19 + 6 + 4 unequal charges on the sphere S³ with the Coulomb repulsion 1/r

29 classical particles lie on the unit sphere in ℝ⁴: 19 of kind A with charge q = 1, 6 of kind B with charge q = 2 and 4 of kind C with charge q = 3. A pair at chord distance r has the energy qq′ times 1/r. Enclose the lowest total energy E₀.

Bounds are rounded outwards (lower ones down, upper ones up). Unless stated otherwise, gaps come from the printed bounds.

With t = x·y = 1 − r²/2, two unit charges have f(t) = 1/(2 − 2t)^(1/2). The zonal polynomials of S³ are P₁ = t, P₂ = (4t² − 1)/3, P₃ = 2t³ − t, P₄ = (16t⁴ − 12t² + 1)/5, … By the addition theorem, Σ_ij z_i z_j P_k(t_ij) ≥ 0 for any weights z.

First take z = q. Then any h = Σ c_k P_k ≤ f with c₁, c₂, … ≥ 0 gives E₀ ≥ [1849c₀ − 79h(1)]/2, as Σq = 43 and Σq² = 79. That is the Delsarte–Yudin problem for M = 1849/79 ≈ 23.405 equal particles. If their low multipoles vanished, a particle's partners would have Σ t^j = M⟨t^j⟩ − 1, with the uniform average ⟨t^j⟩, that is −1, 4.8513, −1, 1.9256, −1, 0.8285, … The best h of degree m touches f at the nodes t of their Gauss or Radau rule, with weights w, and proves 39.5 Σ w f. The table uses the unrounded t and w.
m | t (w) | f(t) | lower bound
1 | −0.045 (22.41) | 0.6918 | 612.2
2 | −1 (4.26), 0.180 (18.14) | 0.5000, 0.7808 | 643.7
3 | −0.546 (10.31), 0.383 (12.09) | 0.5687, 0.9003 | 661.66
4 | −1 (1.31), −0.373 (11.11), 0.447 (9.98) | 0.5000, 0.6034, 0.9507 | 665.55
5 | −0.830 (3.02), −0.275 (10.17), 0.467 (9.21) | 0.5227, 0.6263, 0.9681 | 666.33

A single h touches f at the same t for all pairs, whatever their charges. Instead give pairs of the kinds a and b their own h_ab = c_ab + Σ G_k[a, b] P_k ≤ f. If the matrices G_k are positive semidefinite, each multipole term T_k = ½ Σ_ij q_i q_j G_k[a_i, a_j] P_k(t_ij) is nonnegative, and E is a constant plus Σ_pairs qq′(f − h_ab) + Σ T_k. A certificate of degree 3, checked in interval arithmetic, is
h_AA = 0.7885 + 0.503 P₁ + 0.298 P₂ + 0.161 P₃
h_AB = 0.7871 + 0.485 P₁ + 0.275 P₂ + 0.13 P₃
h_AC = 0.7846 + 0.469 P₁ + 0.254 P₂ + 0.108 P₃
h_BB = 0.7844 + 0.469 P₁ + 0.256 P₂ + 0.106 P₃
h_BC = 0.7809 + 0.452 P₁ + 0.236 P₂ + 0.087 P₃
h_CC = 0.7773 + 0.438 P₁ + 0.218 P₂ + 0.073 P₃
The G_k pass an exact positivity test, with determinants 4.6×10⁻⁷, 2.3×10⁻⁷, 8.5×10⁻⁸. The constant is qq′c_ab for each pair, less ½q² Σ_k G_k[a, a] for each particle:
E₀ ≥ 171 × 0.7885 + 228 × 0.7871 + 228 × 0.7846 + 60 × 0.7844 + 144 × 0.7809 + 54 × 0.7773 − 9.5 × 0.962 − 12 × 0.831 − 18 × 0.729 = 662.4359.

Semidefinite programs give the best certificates. The middle columns are the dual optimum's nearest shell with at least 0.05 partners, as t (partners), and are uncertified.
degree | A around A | A around B | A around C | B around B | B around C | C around C | lower bound | seconds
1 | −0.004 (18) | −0.028 (19) | −0.053 (19) | −0.053 (5) | −0.078 (6) | −0.104 (3) | 612.4 | 0.1
2 | 0.242 (15.11) | 0.205 (14.97) | 0.166 (14.6) | 0.165 (4.52) | 0.125 (4.63) | 0.083 (3) | 644.1 | 0.2
3 | 0.481 (9.59) | 0.42 (8.42) | 0.356 (11.58) | 0.357 (4.28) | 0.291 (2.83) | 0.222 (1.84) | 662.59 | 0.2
4 | 0.573 (7.66) | 0.493 (6.56) | 0.407 (9.48) | 0.411 (3.55) | 0.323 (2.86) | 0.233 (1.76) | 667.00 | 0.3
6 | 0.637 (5.05) | 0.528 (6.81) | 0.456 (8.5) | 0.411 (2.29) | 0.329 (3.31) | 0.249 (1.07) | 668.885 | 0.5
10 | 0.632 (4.93) | 0.534 (6.88) | 0.458 (8.54) | 0.427 (2.39) | 0.345 (2.56) | 0.262 (1.39) | 668.990 | 1.1
18 | 0.632 (4.74) | 0.534 (7.21) | 0.458 (8.66) | 0.427 (2.06) | 0.345 (2.68) | 0.262 (1.22) | 668.990 | 1.6

The best of 800 numerical descents has its nearest pairs in these ranges (up to four in a row).
pairs | t (partners) | energy of all such pairs
A around A | 0.7 to 0.44 (5.26), 0.33 (0.21), 0.21 to −0.2 (7.16), −0.29 to −0.96 (5.37) | 134.967
A around B | 0.61 to 0.38 (7.33), 0.05 to −0.37 (8), −0.47 to −0.83 (3.33), −0.9 to −0.93 (0.33) | 179.078
A around C | 0.53 to 0.41 (7), −0.06 to −0.5 (8.75), −0.62 to −0.65 (0.75), −0.74 to −0.91 (2.5) | 168.760
B around B | 0.51 to 0.41 (1.33), 0.18 (0.33), −0.11 (0.33), −0.19 to −0.31 (1.67) | 43.000
B around C | 0.43 to 0.27 (3), −0.28 to −0.41 (1.75), −0.56 (0.25), −0.83 to −0.84 (0.75) | 104.290
C around C | 0.23 to 0.17 (2), −0.34 (0.5), −0.46 (0.5) | 39.266
So 668.990 ≤ E₀ ≤ 669.361. Relative to the correlation energy (the 81.85 saved over random positions), the gap is 3.7% with a single h of degree 5, and with matrices 70% at degree 1, 31% at 2, 8.3% at 3, 2.9% at 4, 0.58% at 6, 0.45% at 10 and 0.45% at 18.

From unrounded values, the last gap comes from f − h on AA pairs (15%), f − h on AB pairs (14%), T₆ (12%), T₅ (12%) and other terms, each no larger (47% in all). In the degree-18 certificate, the top eigenvectors of G₁, G₂, …, times the charges, weight a C 2.71, 2.32, 1.79, 1.12, 0.28, −0.77 times as much as an A, against the charge ratio 3.